Building the Kantorovich potential of five electrons on 10 sites of a triangular lattice

A finite lattice model has five electrons, at most one per site. Along two unit vectors at 60°, the sites are A (1,0), B (2,0), C (3,0), D (1,1), E (2,1), F (3,1), G (0,2), H (1,2), J (2,2), K (1,3):

  A B C
   D E F
  G H J
     K

The screened pair energy 200 exp(−r/3)/r is rounded to w = 143, 65, 51, 31, 25 at squared distances r² = 1, 3, 4, 7, 9. The mean occupations are ρ = A 0.2, B 0.4, C 0.4, D 0.4, E 0.4, F 0.4, G 0.4, H 0.8, J 0.8, K 0.8. A plan is a mixture of configurations (lists of occupied sites) with these means, and V is the least mean repulsion of any plan. No quantum state with these occupations has less.

The pair energies are
    B   C   D   E   F   G   H   J   K
A 143  51 143  65  31  65  51  31  25
B     143 143 143  65  51  65  51  31
C          65 143 143  31  51  65  31
D             143  51 143 143  65  51
E                 143  65 143 143  65
F                      31  65 143  51
G                         143  51  65
H                             143 143
J                                 143

Given any potential u on the sites, call a configuration's repulsion minus its sum of u its net energy. If c is the lowest of the 252 net energies, averaging gives V ≥ c + Σ u_i ρ_i. Start from the Hartree potential Σ_{j≠i} w_ij ρ_j, rounded: u = A 285, B 364, C 338, D 454, E 549, F 387, G 349, H 483, J 442, K 351. The lowest is AEFGK, with c = 606 − 285 − 549 − 387 − 349 − 351 = −1315, so V ≥ −1315 + 2054.2 = 739.2.

If every lowest configuration has at most k electrons in a set S, but ρ(S) > k, raising u on S by δ gains δ(ρ(S) − k), until a fuller configuration ties. Each step scans many sets for an S with a large gain. It lists the configurations that are lowest, then one that ties with them soonest and its present net energy.
1. S = BCDHJ has ρ = 2.8 but gets none from AEFGK. BEFGK has 1 there, at 710 − 364 − 549 − 387 − 349 − 351 = −1290, so δ = 25. Now u = (285, 389, 363, 479, 549, 387, 349, 508, 467, 351), c = −1315, V ≥ 809.2.
2. S = HJ has ρ = 1.6 but gets none from AEFGK, BEFGK. BDFHK has 1 there, at 808 − 389 − 479 − 387 − 508 − 351 = −1306, so δ = 9. Now u = (285, 389, 363, 479, 549, 387, 349, 517, 476, 351), c = −1315, V ≥ 823.6.
3. S = HJK has ρ = 2.4 but gets at most 2 from AEFGK, BDFHK, BEFGK. CDHJK has 3 there, at 900 − 363 − 479 − 517 − 476 − 351 = −1286, so δ = 29. Now u = (285, 389, 363, 479, 549, 387, 349, 546, 505, 380), c = −1373, V ≥ 835.2.
4. S = AEFGJK has ρ = 3 but gets 2 from BDFHK, CDHJK. AEFHK has 4 there, at 782 − 285 − 549 − 387 − 546 − 380 = −1365, so δ = 8/2 = 4. Now u = (289, 389, 363, 479, 553, 391, 353, 546, 509, 384), c = −1381, V ≥ 839.2.
5. S = G has ρ = 0.4 but gets none from AEFHK, BDFHK, CDHJK. BEGJK has 1 there, at 808 − 389 − 553 − 353 − 509 − 384 = −1380, so δ = 1. Now u = (289, 389, 363, 479, 553, 391, 354, 546, 509, 384), c = −1381, V ≥ 839.6.

The lowest configurations can now be mixed into ρ, and such a plan attains the bound:
probability | configuration | repulsion | sum of u
0.4 | CDHJK | 65 + 51 + 65 + 31 + 143 + 65 + 51 + 143 + 143 + 143 = 900 | 2281
0.2 | AEFHK | 65 + 31 + 51 + 25 + 143 + 143 + 65 + 65 + 51 + 143 = 782 | 2163
0.2 | BEGJK | 143 + 51 + 51 + 31 + 65 + 143 + 65 + 51 + 65 + 143 = 808 | 2189
0.2 | BFGHJ | 65 + 51 + 65 + 51 + 31 + 65 + 143 + 143 + 51 + 143 = 808 | 2189
Hence V = 0.4·900 + 0.2·782 + 0.2·808 + 0.2·808 = 839.6, which is 187.44 below the mean field, Σ_{i<j} w_ij ρ_i ρ_j = 1027.04. Relative to that 187.44, the gap was 54% initially, 16% after step 1, 2.3% after step 3 and 0.21% after step 4.

A state with this density exceeds V by its mean net energy above c. The next configurations are BDFHJ (1 above), ACGHJ (2 above), CDGJK (2 above), ACDHJ (3 above), ACEHJ (7 above) and CDEJK (7 above). So any state with this density, quantum or classical, whose repulsion is at most 839.7 has at least 90% of its probability on the five lowest ones.